Building the Kantorovich potential of six electrons on 8 sites of a body-centred cubic lattice

A finite lattice model has six electrons, at most two per site. With coordinates in units of 1/√3, the sites are A (0,0,0), B (2,2,0), C (1,1,1), D (3,1,1), E (1,3,1), F (2,0,2), G (2,2,2), H (3,1,3). The Coulomb pair energy 60/r is rounded to w = 60, 52, 37, 31, 30, 24 at squared distances r² = 1, 4/3, 8/3, 11/3, 4, 19/3. A pair on one site has w = 120. The mean occupations are ρ = A 0.2, B 0.8, C 1.4, D 0.9, E 0.5, F 0.8, G 1.1, H 0.3. A plan is a mixture of configurations (lists of occupied sites) with these means, and V is the least mean repulsion of any plan. No quantum state with these occupations has less.

The pair energies are
    A   B   C   D   E   F   G   H
A 120  37  60  31  31  37  30  24
B     120  60  60  60  37  52  31
C         120  52  52  60  60  37
D             120  37  60  60  52
E                 120  31  60  30
F                     120  52  60
G                         120  60
H                             120

Given any potential u on the sites, call a configuration's repulsion minus its sum of u its net energy. If c is the lowest of the 784 net energies, averaging gives V ≥ c + Σ u_i ρ_i. Start from the Hartree potential Σ_j w_ij ρ_j, rounded: u = A 251, B 368, C 426, D 383, E 320, F 362, G 407, H 293. The lowest is BCDEFG, with c = 793 − 368 − 426 − 383 − 320 − 362 − 407 = −1473, so V ≥ −1473 + 2270.9 = 797.9.

If every lowest configuration has at most k electrons in a set S, but ρ(S) > k, raising u on S by δ gains δ(ρ(S) − k), until a fuller configuration ties. Each step scans many sets for an S with a large gain. It lists the configurations that are lowest, then one that ties with them soonest and its present net energy.
1. S = AH has ρ = 0.5 but gets none from BCDEFG. BCCDGH has 1 there, at 853 − 368 − 426 − 426 − 383 − 407 − 293 = −1450, so δ = 23. Now u = (274, 368, 426, 383, 320, 362, 407, 316), c = −1473, V ≥ 809.4.
2. S = ACEFGH has ρ = 4.3 but gets 4 from BCCDGH, BCDEFG. ACDEFG has 5 there, at 713 − 274 − 426 − 383 − 320 − 362 − 407 = −1459, so δ = 14. Now u = (288, 368, 440, 383, 334, 376, 421, 330), c = −1529, V ≥ 813.6.
3. S = G has ρ = 1.1 but gets 1 from ACDEFG, BCCDGH, BCCFGH, BCDEFG. ABCFGG has 2 there, at 799 − 288 − 368 − 440 − 376 − 421 − 421 = −1515, so δ = 14. Now u = (288, 368, 440, 383, 334, 376, 435, 330), c = −1543, V ≥ 815.
4. S = CDFG has ρ = 4.2 but gets 4 from ABCFGG, ACDEFG, BCCDGH, BCCFGH, BCDEFG. BCDFGG has 5 there, at 897 − 368 − 440 − 383 − 376 − 435 − 435 = −1540, so δ = 3. Now u = (288, 368, 443, 386, 334, 379, 438, 330), c = −1555, V ≥ 815.6.
5. S = ABCDF has ρ = 4.1 but gets 4 from ABCFGG, ACDEFG, BCCDGH, BCCFGH, BCDEFG, BCDFGG, CCDEFG. ABCDFG has 5 there, at 748 − 288 − 368 − 443 − 386 − 379 − 438 = −1554, so δ = 1. Now u = (289, 369, 444, 387, 334, 380, 438, 330), c = −1559, V ≥ 815.7.

The lowest configurations can now be mixed into ρ, and such a plan attains the bound:
probability | configuration | repulsion | sum of u
0.3 | BCDEFG | 793 | 2352
0.2 | BCCDGH | 853 | 2412
0.1 | ABCDFG | 748 | 2307
0.1 | ACDEFG | 713 | 2272
0.1 | BCCFGH | 846 | 2405
0.1 | BCDFGG | 897 | 2456
0.1 | CCDEFG | 868 | 2427
Hence V = 0.3·793 + 0.2·853 + 0.1·748 + 0.1·713 + 0.1·846 + 0.1·897 + 0.1·868 = 815.7, which is 319.55 below the mean field, ½Σ_ij w_ij ρ_i ρ_j = 1135.25. Relative to that 319.55, the gap was 5.6% initially, 2.0% after step 1, 0.22% after step 3 and 0.031% after step 4.